³⁵Cl in the s1/2–d3/2 shell model with a surface delta force

³⁵Cl is modelled as three protons and four neutrons outside an inert ²⁸Si core, in the finite basis of the orbits 1s1/2 and 0d3/2 at ε = 0 and 1.3 MeV. They interact only through the surface delta force −4πA δ(Ω₁₂), with all radial integrals set to 1 and A = 1 MeV for pairs of isospin 0 and 0.7 MeV for isospin 1. Bound the ground-state energy E, the lowest of 62 levels.

Bounds are rounded outwards (lower ones down, upper ones up). Gaps come from the printed numbers.

Diagonal elements of the interaction V, in MeV:
s1/2–s1/2, J = 0, 1: −0.70, −1.00
s1/2–d3/2, J = 1, 2: −2.00, −1.20 (T = 0) and 0, −0.56 (T = 1)
d3/2–d3/2, J = 0…3: −1.40, −1.20, −0.28, −1.20
Between J = 0 pairs in s1/2, d3/2, V ≈ [−0.70, −0.99; −0.99, −1.40].

Average over all determinants of protons (s1/2)² (d3/2)¹, neutrons (s1/2)² (d3/2)². Pair counts times means of the unrounded V, isospin 0 then 1, are 3·(−1.000) + 3·(−0.700) for s1/2–s1/2, 3·(−1.500) + 9·(−0.350) for s1/2–d3/2 and 1.25·(−1.200) + 1.75·(−0.467) for d3/2–d3/2. With Σε = 3.9, this centroid gives E ≤ −11.16.

H is the sum over 21 pairs of V + (ε₁ + ε₂)/6, whose lowest eigenvalues, with their (J, T), are at least −2.716 (1, 0), −1.833 (0, 1), −1.140 (1, 0) and −0.984 (2, 0). So E ≥ 21·(−2.716) ≥ −57.04. By Sasaki's bound one pair state holds at most (7 − 1)/2 = 3 pairs, so filling the multiplets gives E ≥ 9·(−2.716) + 9·(−1.833) + 3·(−1.140) ≥ −44.37.

Minimizing ⟨H⟩ over two-body density matrices that obey necessary conditions gives a lower bound. Coupled to good angular momentum, the matrix has 15 entries, with ⟨T²⟩ ≥ 3/4. D, Q and G require ⟨O†O⟩ ≥ 0 for O = aa, a†a† and a†a, and T1 and T2 require ⟨O†O + OO†⟩ ≥ 0 for a†a†a† and a†a†a, in blocks labelled by the rank and isospin of O. Where a row's optimum clearly violates a block not yet imposed, one is named.
conditions | blocks, largest size | E ≥ | gap | violated eigenvalue | time
D | 6, 3 | −45.11 | 896% | G(1, 0): −3.0 | 10 ms
DQ | 12, 3 | −26.47 | 349% | G(1, 0): −1.3 | 10 ms
DG | 14, 4 | −16.53 | 57% | Q(1, 0): −0.047 | 20 ms
DQG | 20, 4 | −16.52 | 57% | T2(3/2, 1/2): −0.17 | 20 ms
+T1 | 27, 5 | −15.47 | 26% | T2(5/2, 1/2): −0.034 | 30 ms
+T2 | 36, 17 | −15.43 | 25% | – | 60 ms
From above, Hartree–Fock (40 ms) gives −13.21 and diagonalization (62 states, 7 ms) gives −14.57. So −15.43 ≤ E ≤ −14.57 MeV, with the lower bound from the +T2 row, whose own certificate isn't printed. Gaps to that upper bound are shares of 3.41 MeV, the trial state's gain below the centroid.

In the trial state, the DQG certificate's squares make up its gap of 1.95 MeV (G 98%, Q 2%). Of its 8 G blocks, these matter most. Listed, from unrounded values, are the lowest eigenvalue at the DQ optimum, the MeV lost if the block is dropped, its squares' value in the trial state, and the main transitions in its leading square.
block | eigenvalue | loss | value | transitions
(1, 0) | −1.28 | 4.1 | 0.77 | 44% d3/2→d3/2, 26% s1/2→s1/2, 24% d3/2→s1/2
(1, 1) | −0.13 | 0.31 | 0.88 | 42% d3/2→s1/2, 35% d3/2→d3/2, 19% s1/2→d3/2
(2, 1) | −0.13 | 0.17 | 0.23 | 61% d3/2→s1/2, 32% d3/2→d3/2, 7% s1/2→d3/2
(0, 1) | 0.07 | 0.0065 | 0.02 | 80% s1/2→s1/2, 20% d3/2→d3/2

The orbits' occupations (uncertified), and the number of pairs in the fullest J = 0 isotriplet, with I the total spin:
optimum | s1/2 | d3/2 | pairs | ⟨I²⟩
DQ | 2.74 | 4.26 | 6.42 | −36.9
DQG | 2.88 | 4.12 | 2.03 | 0.009
+T1 | 3.45 | 3.55 | 2.50 | 0.3
+T2 | 3.38 | 3.62 | 2.36 | 0.4
Hartree–Fock | 3.35 | 3.65 | 2.17 | 8.7
diagonalization | 3.21 | 3.79 | 2.26 | 3.8
The +T2 optimum is still no state, as an odd number of nucleons has ⟨I²⟩ ≥ 3/4.

Neighbouring nuclei, with the same H, have these two lower bounds and upper bound:
nucleus | DQG | +T2, proton number fixed exactly | E ≤
³³Cl | −10.62 | −9.37 | −8.62
³⁴Cl | −13.93 | −12.14 | −11.46
³⁵Cl | −16.52 | −15.22 | −14.57
³⁶Cl | −18.04 | −16.14 | −15.75
For ³⁵Cl itself, fixing the proton number sharpens the result to E ≥ −15.22 MeV. Removing a neutron from ³⁵Cl changes E by 2.43 to 3.76 MeV. E(³⁴Cl) + E(³⁶Cl) − 2E(³⁵Cl) is between 0.86 and 3.23, so ³⁵Cl lies below its neighbours' mean.